Four electrons on a sphere

Four electrons move on a continuous sphere of radius R = 3 bohr. In units of R and ħ²/mR², and with angular momenta l, H = Σ½lᵢ² + ΣV over six pairs, with V = 3/r along the chord r. E is the lowest level of symmetry ¹Gᵉ.

Bounds are rounded outwards (lower ones down, upper ones up). Gaps come from the printed numbers.

Shells l = 0, 1, 2, 3, … have energies 0, 1, 3, 6, … This symmetry first occurs in the configuration sp²d, and has 1, 1, 1, 4, 3, 6, 6, … multiplets at kinetic energies 5, 6, 7, 8, 9, 10, 12, … So r ≤ 2 gives E ≥ 5 + 6 × 1.5 = 14.

In Legendre polynomials 1/r = ΣPₖ and r = 4/3 − (4/5)P₁ − (4/21)P₂ − (4/45)P₃ − … By exchange symmetry and angular momentum J, that state and the first of some other symmetries have these numbers of pairs.
pair | J | ⟨1/r⟩ = ⟨P₀⟩ + ⟨P₁⟩ + … | ⟨r⟩ | ¹Gᵉ | ³Gᵉ | ⁵Fᵉ | ⁵Dᵉ
sp, antisymmetric | 1 | 1 − 1/3 = 2/3 | 8/5 | 3/2 | 3/2 | 2 | 2
sp, symmetric | 1 | 1 + 1/3 = 4/3 | 16/15 | 1/2 | 1/2 | 0 | 0
sd, antisymmetric | 2 | 1 + 0 − 1/5 = 4/5 | 48/35 | 0 | 1 | 1 | 1
sd, symmetric | 2 | 1 + 0 + 1/5 = 6/5 | 136/105 | 1 | 0 | 0 | 0
p², antisymmetric | 1 | 1 + 0 − 1/5 = 4/5 | 48/35 | 0 | 0 | 1 | 1
p², symmetric | 2 | 1 + 0 + 1/25 = 26/25 | 232/175 | 1 | 1 | 0 | 0
pd, antisymmetric | 1 | 1 − 1/15 + 1/5 − 9/35 = 92/105 | 48/35 | 0 | 0 | 0 | 9/10
pd, antisymmetric | 2 | 1 + 1/5 − 1/5 − 3/35 = 32/35 | 128/105 | 0 | 0 | 2/3 | 1/6
pd, antisymmetric | 3 | 1 − 2/5 + 2/35 − 3/245 = 158/245 | 1208/735 | 3/2 | 3/2 | 4/3 | 14/15
pd, symmetric | 3 | 1 + 2/5 + 2/35 + 3/245 = 72/49 | 736/735 | 1/2 | 1/2 | 0 | 0
For ¹Gᵉ, first order is 5 + 3 × (1.0000 + 0.6667 + 1.2000 + 1.0400 + 0.9673 + 0.7347), so E ≤ 21.827. Bazley's V ≥ Π(ΠV⁻¹Π)⁻¹Π, with Π projecting on this configuration, puts 1/⟨r⟩ for ⟨1/r⟩, giving 5 + 3 × (0.9375 + 0.4688 + 0.7721 + 0.7543 + 0.9127 + 0.4993) ≈ 18.034, but the untouched levels start at 6, so only that much is proved.

Projecting V + c on all products under a kinetic cut leaves the others above cut − 6c. For example 1/(V + 1.9) ≈ 0.232 − 0.0886P₁ − 0.0410P₂ − 0.0232P₃ − … Against Rayleigh–Ritz there, relative to the Coulomb shift 14.0:
cut | multiplets | c | lower | upper | gap | time
8 | 3 | 0 | 8.000 | 20.367 | 88% | 10 ms
9 | 7 | 0 | 9.000 | 19.834 | 77% | 20 ms
12 | 16 | 0 | 12.000 | 19.317 | 52% | 40 ms
14 | 35 | 0 | 14.000 | 19.149 | 37% | 80 ms
19 | 82 | 0 | 18.915 | 19.071 | 1.1% | 0.17 s
24 | 172 | 0.8 | 18.951 | 19.040 | 0.64% | 0.54 s
31 | 352 | 1.9 | 18.969 | 19.030 | 0.44% | 3.8 s
At the last cut c = 0 would give 18.960. Altogether 18.969 ≤ E ≤ 19.030. In the trial state's main configurations, the projected (and trial) state has weight 0.562 (0.528) in sp²d, 0.249 (0.257) in s²d², 0.068 (0.076) in p²d², 0.038 (0.045) in s²pf and 0.040 (0.044) in p³f, and its pairs average P₁ ≈ −0.218 (−0.219), P₂ ≈ −0.054 (−0.060) and P₃ ≈ −0.009 (−0.010).

The same method encloses those other symmetries' lowest levels.
symmetry | first in | first order | lowest level | against E
³Gᵉ | sp²d | 5 + 3 × (1.0000 + 0.6667 + 0.8000 + 1.0400 + 0.9673 + 0.7347) ≈ 20.626 | [18.805, 18.902] | 0.067 to 0.225 below
⁵Fᵉ | sp²d | 5 + 3 × (1.3333 + 0.8000 + 0.8000 + 0.6095 + 0.8599) ≈ 18.208 | [17.851, 17.867] | 1.102 to 1.179 below
⁵Dᵉ | sp²d | 5 + 3 × (1.3333 + 0.8000 + 0.8000 + 0.7886 + 0.1524 + 0.6019) ≈ 18.429 | [18.076, 18.098] | 0.871 to 0.954 below